A moment bootstrap for the site-dependent Hubbard model on the chain at n = 5/4

Spin-½ electrons move on an infinite one-dimensional lattice with sites A and B in each cell. Each cell's bonds, with the far end's cell offset in brackets, are A–B, B–A(1). Each site has two bonds.

  H = −Σ_bonds t T_ij + Σ_sites U d_i,

with T_ij = Σ_σ (c†_iσ c_jσ + h.c.), n_i = n_i↑ + n_i↓ and d_i = n_i↑ n_i↓. Here t = 1; U = −4 on A; U = 4 on B. There are n = 5/4 electrons per site, or 5/2 per cell, and e is the ground-state energy per site. Which families of operators raise the lower bound on e most?

Bounds on e are rounded outwards (lower ones down, upper ones up). Gaps and percentages come from the rounded bounds.

For any operators O_a, the matrix ⟨O_a† O_b⟩ is positive semidefinite. The expectation values (moments) of a ground state averaged over the symmetries of H obey this. So the least energy of all symmetric moments that do, and that have the given density, is a lower bound, which a sum of squares certifies. Sites are named by position, so B1 is site B of cell 1. The equations of motion
  [c↑(A1), H] = −[c↑(B0) + c↑(B1)] − 4 n↓(A1) c↑(A1),
  [c↑(B0), H] = −[c↑(A0) + c↑(A1)] + 4 n↓(B0) c↑(B0)
suggest which O to try.

Positive density matrices on single bonds, kept throughout, give e ≥ −2.53225. At that optimum the amplitudes g = ⟨c†_i↑ c_j↑⟩ around site A have Σg² = 2 × 0.2327² ≈ 0.108, above Pauli's limit ⟨n↑⟩(1 − ⟨n↑⟩) = 0.914 × 0.086 ≈ 0.079. Operators are taken from windows: those of radius 0 to 4, counted in bonds, around the sites A0 B0 hold 2, 4, 6, 8 and 10 sites. Taking as O every c_i and c†_i in the largest window gives −2.44617. That optimum has Σg² = 2 × 0.192² ≈ 0.074. The site is empty, spin up, spin down or doubly occupied with probabilities 0.028, 0.058, 0.058 and 0.856, for which Cauchy–Schwarz allows 0.058(√0.028 + √0.856)² ≈ 0.069, so no state has these moments. Adding b_iσ = (2n_i,−σ − 1)c_iσ gives −2.39324. With windows of radius 0, 1, 2, 3 and 4 this bound is −2.53225, −2.41935, −2.40232, −2.39403 and −2.39324.

Upper bounds come from trial states. Uncorrelated sites, filled at random so as to minimize just the on-site terms, have energy −2. A Hartree–Fock state (local spins up to 0.26, a net spin of 0.12 per site) gives e ≤ −2.32846. Matrix-product states of bond dimension 16, 40 and 100 give e ≤ −2.34339, −2.34419 and −2.34437. A gap is the distance from a lower bound to −2.34437, relative to the energy −2 + 2.34437 = 0.34437 gained over the uncorrelated sites.

Each round now tries every remaining family and keeps the best. One-site operators fill the window of radius 4, and the others that of radius 3, which has 7 bonds. Here a pair i, j is a bond; a triple i, j, k is any three connected sites; l is two bonds from i; ñ_i = n_i − 1; S is the spin. Adjoints and all spin components are included. The 3-site ρ is the density matrix of the sites A0 B0 A1 and B0 A1 B1. A ground state also has ⟨[H, O]⟩ = 0, which is tried for number-conserving O of low degree whose equation needs no new moments. Trials above a size limit were skipped. Each entry is the rise of the rounded lower bound, in percent of the distance 0.04887 from −2.39324 to the upper bound, and 0 stands for anything under 0.05.
family | new moments at first | round 1 | round 2 | round 3 | round 4 | round 5 | round 6
{n_i, n_i², S_i, c†_i c_j} | 128 | 7.4 | 0 | 0.5 | 0.5 | 0 | 0
{c_i c_i, c_i c_j} | 44 | 29.6 | 0 | 0.5 | 0.6 | 0.1 | 0.1
ñ_i c_j | 88 | 7.0 | 4.4 | 2.8 | 3.3 | kept | kept
S_i c_j | 112 | 52.3 | kept | kept | kept | kept | kept
c†_i c_j c_j | 88 | 3.6 | 2.6 | 4.4 | kept | kept | kept
S_i S_j | 25 | 0 | 0 | 0 | 0 | 0 | 0
S_i b_j | 112 | 16.7 | 3.8 | 2.7 | 1.2 | 0.7 | 0.4
c†_i c_j c_k | 373 | 4.4 | 7.0 | kept | kept | kept | kept
ñ_i ñ_j c_k | 195 | 0 | 0.3 | 4.3 | 3.2 | not tried | not tried
c_i c_j c_k | 49 | 0 | 0 | 0.8 | 0.8 | 0.1 | 0.1
c_i c_l | 18 | 0 | 0 | 0.5 | 0.6 | 0 | 0
S_i S_l | 23 | 0 | 0 | 0 | 0 | 0 | 0
3-site ρ | 94 | 44.8 | 4.3 | 2.5 | 2.1 | 0.4 | 0.4
⟨[H, O]⟩ = 0 | 0 | 4.8 | 0.7 | 0.3 | 0.4 | 2.1 | kept
Once c†_i c_j c_k is in, the gain from ñ_i ñ_j c_k grows from 0.3% to 4.3%. Most of what 3-site ρ offered in round 1 is also supplied by S_i c_j. Most of what {c_i c_i, c_i c_j} offered in round 1 is also supplied by S_i c_j.

In the ladder each row adds to those above it. The last columns are some uncertified means at one optimum. Sums and limits use their unrounded values.
added | moments | largest matrix | seconds for this solve alone | lower bound | gap | d_i on A | d_i on B | T_ij | S_i·S_j | Σg² | its Cauchy–Schwarz limit
bonds only | 14 | 4 | <0.1 | −2.53225 | 55% | 0.838 | 0.037 | 0.931 | −0.094 | 0.108 | 0.079
c_i | 26 | 10 | <0.1 | −2.44617 | 30% | 0.856 | 0.017 | 0.768 | −0.080 | 0.074 | 0.069
b_i | 54 | 20 | <0.1 | −2.39324 | 14% | 0.863 | 0.016 | 0.698 | −0.060 | 0.061 | 0.067
S_i c_j | 166 | 34 | <0.1 | −2.36770 | 6.8% | 0.877 | 0.020 | 0.655 | −0.051 | 0.054 | 0.060
c†_i c_j c_k | 699 | 70 | 1 | −2.36430 | 5.8% | 0.879 | 0.020 | 0.648 | −0.049 | 0.052 | 0.059
c†_i c_j c_j | 914 | 84 | 2 | −2.36216 | 5.2% | 0.880 | 0.020 | 0.643 | −0.049 | 0.052 | 0.059
ñ_i c_j | 1165 | 98 | 2 | −2.36054 | 4.7% | 0.880 | 0.020 | 0.640 | −0.048 | 0.051 | 0.059
⟨[H, O]⟩ = 0 | 1165 | 98 | 2 | −2.35951 | 4.4% | 0.879 | 0.021 | 0.642 | −0.048 | 0.052 | 0.059
S_i b_j | 1595 | 112 | 6 | −2.35930 | 4.3% | 0.880 | 0.021 | 0.642 | −0.048 | 0.052 | 0.059
A spin with two neighbours has Σ_j S_i·S_j ≥ −1. In the row 'c_i', site A holds a spin with probability 0.116, which allows −0.116, yet the sum is −0.160. The later rows respect this to 0.01 at that site.

From the bound −2.35930 after round 6, leaving out b_i costs 0.01980; c_i costs 0.00427; S_i c_j costs 0.00336; c†_i c_j c_k costs 0.00286; ñ_i c_j costs 0.00210; c†_i c_j c_j costs 0.00205; ⟨[H, O]⟩ = 0 costs 0.00091; S_i b_j costs 0.00021.

The gap 0.01493 of the best bound splits among the terms of H by the difference of their uncertified means:
term | coefficient per site | mean in the bound | in the best trial state | part of the gap
d_i on A | −2 | 0.87950 | 0.88401 | −0.0090
d_i on B | 2 | 0.02081 | 0.02066 | −0.0003
T_ij | −1 | 0.64191 | 0.61767 | 0.0242

Result: −2.35930 ≤ e ≤ −2.34437, a gap of 4.3%. The best mean-field energy found, −2.32846, is too high by 0.01591 to 0.03084.